Bounds on the magnetization curve of the spin-3/2 Heisenberg antiferromagnet on a bond-depleted triangular lattice, J = (2/3, 1)

Spins 3/2 sit on an infinite triangular lattice with 1/4 of its bonds removed. Its 2D cell has four sites (A1 to A3, B), and A2(1,0) is A2 shifted by (1,0) cells. Each cell's nine bonds form two symmetry classes:
class 1, J₁ = 2/3: A1–A2, A1–A2(1,0), A1–A3, A1–A3(0,1), A2–A3, A2–A3(−1,1) (making a connected net)
class 2, J₂ = 1: A1–B(0,1), A2–B, A3–B(1,0) (making three-arm stars)
H = Σ J Sᵢ·Sⱼ − h Σ Sᶻᵢ counts each bond once, with ħ = 1. Bound the ground-state energy per site e at every h ≥ 0, and the field h* at which all spins become polarized.

Decimal bounds and ranges are rounded outwards (lower ends down, upper ends up). Gaps and the trial energy's size come from the rounded bounds.

Let c₁, c₂ be the mean of ⟨S·S⟩ over each class, and m that of ⟨Sᶻ⟩, which by site letter is m = (3/4)m(A) + (1/4)m(B). Then e = c₁ + (3/4)c₂ − hm. A piece with total spin T has Tᶻ ≤ T, so any rising line under its levels, plotted against T, is an operator inequality in Tᶻ. Averaged over the piece's symmetry copies, it holds for these means in any state. S₁, S₂, … are a piece's spins as listed, and a sum of spins shares its letter with its quantum number.

The bond A1–A2 has levels −15/4, −11/4, −3/4, 9/4 at T = 0, 1, 2, 3, so c₁ ≥ max[−15/4, 2m(A) − 15/4, 4m(A) − 19/4, 6m(A) − 27/4].
The bond A1–B(0,1) likewise gives c₂ ≥ max[−15/4, m(A) + m(B) − 15/4, 2m(A) + 2m(B) − 19/4, 3m(A) + 3m(B) − 27/4].
(a) On the triangle {A1, A2, A3}, T = S₁+S₂+S₃ gives S₁·S₂ + S₁·S₃ + S₂·S₃ = (1/2)T(T+1) − 45/8. Its lowest level for each T is −21/4, −15/4, −5/4, 9/4, 27/4 at T = 1/2, 3/2, 5/2, 7/2, 9/2, and Tᶻ averages to 3m(A). So
  3c₁ ≥ max[−21/4, (9/2)m(A) − 6, (15/2)m(A) − 15/2, (21/2)m(A) − 10, (27/2)m(A) − 27/2].
(b) On the three-arm star {B, A2, A1(0,−1), A3(−1,0)}, K = S₂+S₃+S₄ and T = S₁+K give S₁·K = (1/2)T(T+1) − (1/2)K(K+1) − 15/8. Its lowest level for each T is −15/4, −21/4, −27/4, −33/4, −17/4, 3/4, 27/4 at T = 0, 1, 2, 3, 4, 5, 6, and Tᶻ averages to 3m(A) + m(B). So
  3c₂ ≥ max[−33/4, 12m(A) + 4m(B) − 81/4, 15m(A) + 5m(B) − 97/4, 18m(A) + 6m(B) − 117/4].

Minimizing e under these, with c₁ ≤ 9/4, c₂ ≤ 9/4, |m(A)| ≤ 3/2 and |m(B)| ≤ 3/2, gives a broken line:
h | optimal c₁, c₂ | optimal m(A), m(B) | e ≥
0 to 3 | −7/4, −11/4 | 1/6, 5/6 | −61/16 − (1/3)h
3 to 5 | −5/4, −11/4 | 1/2, 1/2 | −53/16 − (1/2)h
5 to 6 | −5/12, −11/4 | 5/6, 1/6 | −119/48 − (2/3)h
6 to 7 | −5/12, −3/4 | 5/6, 7/6 | −47/48 − (11/12)h
7 to 9 | 3/4, −3/4 | 7/6, 5/6 | 3/16 − (13/12)h
above 9 | 9/4, 9/4 | 3/2, 3/2 | 63/16 − (3/2)h
As e is concave in h, and its slope is at least −3/2, only the corners need proof, each by a positive combination of the inequalities. For example:
  h = 0: e = c₁ + (3/4)c₂ ≥ −7/4 − 33/16 = −61/16
  h = 6: e = (3/4)(c₂ − 2m(A) − 2m(B)) + (1/4)(2c₁ − 5m(A)) + (1/4)(2c₁ − 7m(A)) ≥ −57/16 − 5/4 − 5/3 = −311/48
  h = 9: e = (3/4)(c₂ − 3m(A) − 3m(B)) + (1/2)(2c₁ − 9m(A)) ≥ −81/16 − 9/2 = −153/16

Trial states give upper bounds. In the cone state the spins have azimuth 0° at A1, 120° at A2, 240° at A3, 300° at B, advancing by 120° and 240° per cell along the axes, and one polar angle θ. So e ≤ −(45/16) sin²θ + (63/16) cos²θ − (3/2)h cos θ, which is least at cos θ = (1/9)h, up to 1.
State 1 has all spins up: c₁ = 9/4, c₂ = 9/4 and m = 3/2, so e ≤ 63/16 − (3/2)h.

The pieces are added one at a time below. Gaps are relative to 2.812, the size of the trial energy at h = 0. The last column is what the inequalities allow once e is at most the trial energy, before that is rounded.
h | e ≥ from bonds | with (a) | with (b) | e ≤ | gap | m over its saturated value
0 | −6.563 | −4.563 | −3.813 | −2.812 (cone) | 36% | ≤ 0.40
2 | −6.563 | −4.730 | −4.480 | −3.145 (cone) | 47% | ≤ 0.56
4 | −6.813 | −5.313 | −5.313 | −4.145 (cone) | 42% | 0.05 to 0.73
6 | −7.813 | −6.480 | −6.480 | −5.812 (cone) | 24% | 0.22 to 0.84
8 | −9.313 | −8.480 | −8.480 | −8.145 (cone) | 12% | 0.55 to 0.95

Above h = 9 the lower bound equals the polarized state's energy, so h* ≤ 9. The cone is lower than that state up to h = 9. So h* = 9 exactly.